Bounds on Li₃H⁸⁺ (line with spacings R, 2R and R, R = 1 bohr) carried over from other molecules

Two electrons move in the continuum around fixed nuclei: Li(1), Li(2), Li(3) and H lie on a line in that order, with spacings R, 2R and R, where R = 1. In atomic units Ĥ = h₁ + h₂ + 1/r₁₂, with h = −∇²/2 − 3/r_Li(1) − 3/r_Li(2) − 3/r_Li(3) − 1/r_H. Energies omit the nuclear repulsion, 3/1 + 9/1 + 9/2 + 3/3 + 9/3 + 3/4 = 21.25. The point group is C∞v, of whose rotations about the z axis only multiples of 45° are used to sort the states. How well do certified results for other charges and sizes bound the energy E of its lowest singlet and triplet, with no new integral?

Bounds are rounded outwards (lower ones down, upper ones up), with L/κ and its weighted sum rounded down and the cost of missing charge up. Percentages come from the printed numbers.

Let another molecule have the certified lower bound L, and fit on some of these centres when enlarged κ times. Scaling gives κT − ΣZ/r + 1/r₁₂ ≥ L/κ with its charges Z, where T is the kinetic energy. From a library of solved molecules of comparable charge and size, a linear program picks some, with weights w that use no more repulsion than Ĥ has (Σw ≤ 1), and leave a share t = 1 − Σwκ ≥ 0 of T. If charges totalling z are missing once w is rounded down, they and tT are bounded like a hydrogenic atom, which costs z²/t for singlets and 5z²/(8t) for triplets. Then E is at least Σ wL/κ less that cost. Each row names a molecule, its charges and the centres that it is put on, and κ is the first two centres' distance here over that in the molecule (rounded up if irrational).

singlets of diatomics | L | κ | Z at Li(1) | Z at Li(2) | Z at Li(3) | Z at H | L/κ | w
Be₂⁶⁺ (4, 4) on Li(1), Li(2) | −20.757 | 1/1.5 = 2/3 | 4 | 4 | 0 | 0 | −31.136 | 0.439
Be₂⁶⁺ (4, 4) on Li(3), H | −20.757 | 1/1.5 = 2/3 | 0 | 0 | 4 | 4 | −31.136 | 0.226
N₂¹²⁺ (7, 7) on Li(1), Li(2) | −65.942 | 1/0.8 = 1.25 | 7 | 7 | 0 | 0 | −52.754 | 0.021
N₂¹²⁺ (7, 7) on Li(1), Li(3) | −57.682 | 3/1.5 = 2 | 7 | 0 | 7 | 0 | −28.841 | 0.156
N₂¹²⁺ (7, 7) on Li(2), Li(3) | −57.682 | 2/1.5 = 4/3 | 0 | 7 | 7 | 0 | −43.262 | 0.142
N₂¹²⁺ (7, 7) on Li(2), H | −57.682 | 3/1.5 = 2 | 0 | 7 | 0 | 7 | −28.841 | 0.013
weighted sum |  | 11963/12000 | 2.995 | 2.988 | 2.99 | 0.995 | −32.8307 | 0.997

With z = 0.005 + 0.012 + 0.01 + 0.005 and t = 37/12000, E ≥ −32.8307 − 0.3322 = −33.1629.

singlets of up to three centres | L | κ | Z at Li(1) | Z at Li(2) | Z at Li(3) | Z at H | L/κ | w
Li₂He⁶⁺ (3, 2, 3) on Li(1), Li(2), Li(3) | −13.951 | 1/1 = 1 | 3 | 2 | 3 | 0 | −13.951 | 0.568
Li₂He⁶⁺ (3, 2, 3) on H, Li(3), Li(2) | −13.951 | 1/1 = 1 | 0 | 3 | 2 | 3 | −13.951 | 0.068
C₂¹⁰⁺ (6, 6) on Li(1), Li(2) | −44.857 | 1/1.25 = 0.8 | 6 | 6 | 0 | 0 | −56.072 | 0.086
N₂¹²⁺ (7, 7) on Li(2), Li(3) | −57.682 | 2/1.5 = 4/3 | 0 | 7 | 7 | 0 | −43.262 | 0.051
N₂¹²⁺ (7, 7) on Li(1), Li(2) | −62.137 | 1/1 = 1 | 7 | 7 | 0 | 0 | −62.137 | 0.11
N₂¹²⁺ (7, 7) on Li(3), H | −62.137 | 1/1 = 1 | 0 | 0 | 7 | 7 | −62.137 | 0.113
weighted sum |  | 0.9958 | 2.99 | 2.983 | 2.988 | 0.995 | −29.7580 | 0.996

With z = 0.01 + 0.017 + 0.012 + 0.005 and t = 0.0042, E ≥ −29.7580 − 0.4610 = −30.2190.

singlets of up to four centres | L | κ | Z at Li(1) | Z at Li(2) | Z at Li(3) | Z at H | L/κ | w
Li₃He⁹⁺ (3, 3, 3, 2) on Li(1), Li(2), Li(3), H | −18.721 | 1/1 = 1 | 3 | 3 | 3 | 2 | −18.721 | 1
weighted sum |  | 1 | 3 | 3 | 3 | 2 | −18.7210 | 1

No charge is missing (and a surplus only lowers the bound), so E ≥ −18.7210. From above, the library's best singlet trial function for this shape, that of Li₂He₂⁸⁺ (3, 3, 2, 2) on Li(1), Li(2), Li(3), H, with κ = 1, has T ≤ 8.077, 1/r₁₂ ≤ 1.370 and Σ1/r ≥ 3.725 at Li(1), 4.379 at Li(2), 0.852 at Li(3) and 0.594 at H, so E ≤ 8.077 + (1.370 − 3·3.725 − 3·4.379 − 3·0.852 − 0.594) ≤ −18.015.

triplets of diatomics | L | κ | Z at Li(1) | Z at Li(2) | Z at Li(3) | Z at H | L/κ | w
Li₂⁴⁺ (3, 3) on Li(1), Li(2) | −11.508 | 1/2 = 0.5 | 3 | 3 | 0 | 0 | −23.016 | 0.175
Li₂⁴⁺ (3, 3) on Li(3), H | −11.508 | 1/2 = 0.5 | 0 | 0 | 3 | 3 | −23.016 | 0.324
N₂¹²⁺ (7, 7) on Li(1), Li(2) | −65.329 | 1/0.8 = 1.25 | 7 | 7 | 0 | 0 | −52.264 | 0.206
N₂¹²⁺ (7, 7) on Li(1), Li(3) | −57.681 | 3/1.5 = 2 | 7 | 0 | 7 | 0 | −28.841 | 0.146
N₂¹²⁺ (7, 7) on Li(2), Li(3) | −57.681 | 2/1.5 = 4/3 | 0 | 7 | 7 | 0 | −43.261 | 0.142
N₂¹²⁺ (7, 7) on Li(2), H | −57.681 | 3/1.5 = 2 | 0 | 7 | 0 | 7 | −28.841 | 0.003
weighted sum |  | 2983/3000 | 2.989 | 2.982 | 2.988 | 0.993 | −32.6918 | 0.996

With z = 0.011 + 0.018 + 0.012 + 0.007 and t = 17/3000, E ≥ −32.6918 − 0.2542 = −32.9460.

triplets of up to three centres | L | κ | Z at Li(1) | Z at Li(2) | Z at Li(3) | Z at H | L/κ | w
Li₂He⁶⁺ (3, 2, 3) on Li(1), Li(2), Li(3) | −13.885 | 1/1 = 1 | 3 | 2 | 3 | 0 | −13.885 | 0.566
Li₂He⁶⁺ (3, 2, 3) on H, Li(3), Li(2) | −13.885 | 1/1 = 1 | 0 | 3 | 2 | 3 | −13.885 | 0.056
BeLi⁵⁺ (4, 3) on H, Li(3) | −15.518 | 1/2 = 0.5 | 0 | 0 | 3 | 4 | −31.036 | 0.037
N₂¹²⁺ (7, 7) on Li(2), Li(3) | −57.681 | 2/1.5 = 4/3 | 0 | 7 | 7 | 0 | −43.261 | 0.056
N₂¹²⁺ (7, 7) on Li(1), Li(2) | −62.065 | 1/1 = 1 | 7 | 7 | 0 | 0 | −62.065 | 0.185
N₂¹²⁺ (7, 7) on Li(3), H | −62.065 | 1/1 = 1 | 0 | 0 | 7 | 7 | −62.065 | 0.097
weighted sum |  | 5983/6000 | 2.993 | 2.987 | 2.992 | 0.995 | −29.7098 | 0.997

With z = 0.007 + 0.013 + 0.008 + 0.005 and t = 17/6000, E ≥ −29.7098 − 0.2403 = −29.9501.

triplets of up to four centres | L | κ | Z at Li(1) | Z at Li(2) | Z at Li(3) | Z at H | L/κ | w
Li₃He⁹⁺ (3, 3, 3, 2) on Li(1), Li(2), Li(3), H | −18.692 | 1/1 = 1 | 3 | 3 | 3 | 2 | −18.692 | 1
weighted sum |  | 1 | 3 | 3 | 3 | 2 | −18.6920 | 1

No charge is missing (and a surplus only lowers the bound), so E ≥ −18.6920. From above, the library's best triplet trial function for this shape, that of Li₃He⁹⁺ (3, 3, 3, 2) on Li(1), Li(2), Li(3), H, with κ = 1, has T ≤ 8.770, 1/r₁₂ ≤ 0.419 and Σ1/r ≥ 2.131 at Li(1), 2.841 at Li(2), 3.362 at Li(3) and 1.434 at H, so E ≤ 8.770 + (0.419 − 3·2.131 − 3·2.841 − 3·3.362 − 1.434) ≤ −17.247.

Solving this system directly shows the losses. In brackets is each bound's distance from the direct upper bound, relative to the ionization energy (the ion's ground energy, from a separate trial function, less this level's upper bound: −9.759 + 18.027 = 8.268 for ¹Σ⁺, −9.759 + 17.334 = 7.575 for ³Σ⁺):

spin | direct enclosure | direct, without electron repulsion | carried lower bounds | carried upper bound
singlet | [−18.027410, −18.027003] | −19.546 (18%) | −33.1629 (183%), −30.2190 (147%), −18.7210 (8.4%) | −18.015 (0.15%)
triplet | [−17.335162, −17.334466] | −17.807 (6.2%) | −32.9460 (206%), −29.9501 (167%), −18.6920 (18%) | −17.247 (1.2%)